Three spin-½ fermions in a quartic double well, in one dimension

Three spin-½ fermions (ħ = m = 1) move in the continuum on the whole line, in the potential v(x) = 0.05x⁴ − 0.3x². They have the Rydberg-dressed repulsion w(r) = 1/[1 + r⁶]. E is the lowest doublet, and E′ the lowest quartet.

Bounds, including those on v and orbital energies, are rounded outwards (lower ones down, upper ones up). Gaps come from the printed numbers.

Cutting the line at ±5 with Neumann conditions can only lower E, and v ≥ 23.750 outside. With one, two or three particles out there, their repulsion dropped and the rest bounded as below, the energy is at least 0.039 + 23.750 = 23.789, −0.096 + 2 × 23.750 = 47.404 or 3 × 23.750 = 71.250. So a lower bound for |x| < 5 holds on the whole line, up to 23.789.

Inside the cuts, orbitals 1 to 5 have energies of at least −0.096, 0.159, 0.848, 1.606, 2.496. Dropping w gives E ≥ −2 × 0.096 + 0.159 = −0.033.

A preliminary trial state gives E ≤ 0.66. Bazley's inequality w ≥ P[P(w + c)⁻¹P]⁻¹P − c holds for any projection P and shift c > 0. If P keeps the orbital products with energy under the cutoff 0.66 + 3c, all others stay at or above 0.66, and a finite matrix gives the bound. Projected singly, the pairs in the orbitals (1,1,2), even or odd under exchange, would trade means for harmonic means:
pair | number | ⟨w⟩ | 1/⟨1/(w + 0.3)⟩ − 0.3
(1,1) even | 1 | 0.401 | 0.184
(1,2) odd | 1.5 | 0.337 − 0.284 ≈ 0.053 | 0.025
(1,2) even | 0.5 | 0.337 + 0.284 ≈ 0.621 | 0.381
First order is about −0.033 + 0.401 + 1.5 × 0.053 + 0.5 × 0.621 ≈ 0.758. The cutoff 1.56 keeps seven doublets and gives 0.497. The best trial state's main configurations in the first eight orbitals have these uncertified weights.
orbitals | energy | in that matrix's lowest state | in the best trial state
(1,1,2) | −2 × 0.096 + 0.159 = −0.033 | 0.9812 | 0.9375
(1,2,3) | −0.096 + 0.159 + 0.848 = 0.911 | 0.0148 | 0.0306
(2,3,3) | 0.159 + 2 × 0.848 = 1.855 | left out | 0.0126
(1,1,4) | −2 × 0.096 + 1.606 = 1.414 | 0.0040 | 0.0082
(1,2,5) | −0.096 + 0.159 + 2.496 = 2.559 | left out | 0.0034
(1,3,4) | −0.096 + 0.848 + 1.606 = 2.358 | left out | 0.0030
(2,4,4) | 0.159 + 2 × 1.606 = 3.371 | left out | 0.0013
all others | – | under 0.0005 | 0.0034

Rayleigh–Ritz with walls at ±5 gives upper bounds, and gaps are relative to w's effect, 0.689.
c | cutoff | Neumann states | lower | upper | gap | time
0.3 | 1.56 | 7 | 0.49 | 0.71 | 32% | 40 ms
0.7 | 2.76 | 19 | 0.620 | 0.670 | 7.3% | 40 ms
1.5 | 5.16 | 51 | 0.6495 | 0.6585 | 1.3% | 50 ms
3 | 9.66 | 161 | 0.6546 | 0.6569 | 0.33% | 80 ms
5 | 15.66 | 409 | 0.65566 | 0.65664 | 0.14% | 0.16 s
10 | 30.66 | 1585 | 0.656344 | 0.656409 | 0.0094% | 1.9 s
At the fixed cutoff 15.66, c = 0.25 gives 0.64909, c = 2.5 gives 0.65486, c = 5 gives 0.65566 and c = 5.5 gives only the omitted states' 15.66 − 3 × 5.5 = −0.84. Altogether 0.656344 ≤ E ≤ 0.656409.

The same method encloses the other state.
state | bound without w (inside the cuts) | main orbitals and weight | lower | upper | minus E
lowest quartet | 0.911 | (1,2,3), 99% | 1.221531 | 1.221545 | [0.565122, 0.565201]

Other repulsions give:
w | E | E′ − E
0.1/[1 + r⁶] | [0.04649, 0.04652] | [0.89987, 0.89991]
0.25/[1 + r⁶] | [0.15930, 0.15938] | [0.83673, 0.83683]
0.5/[1 + r⁶] | [0.33695, 0.33723] | [0.73814, 0.73846]
1.5/[1 + r⁶] | [0.9277, 0.9297] | [0.42292, 0.42550]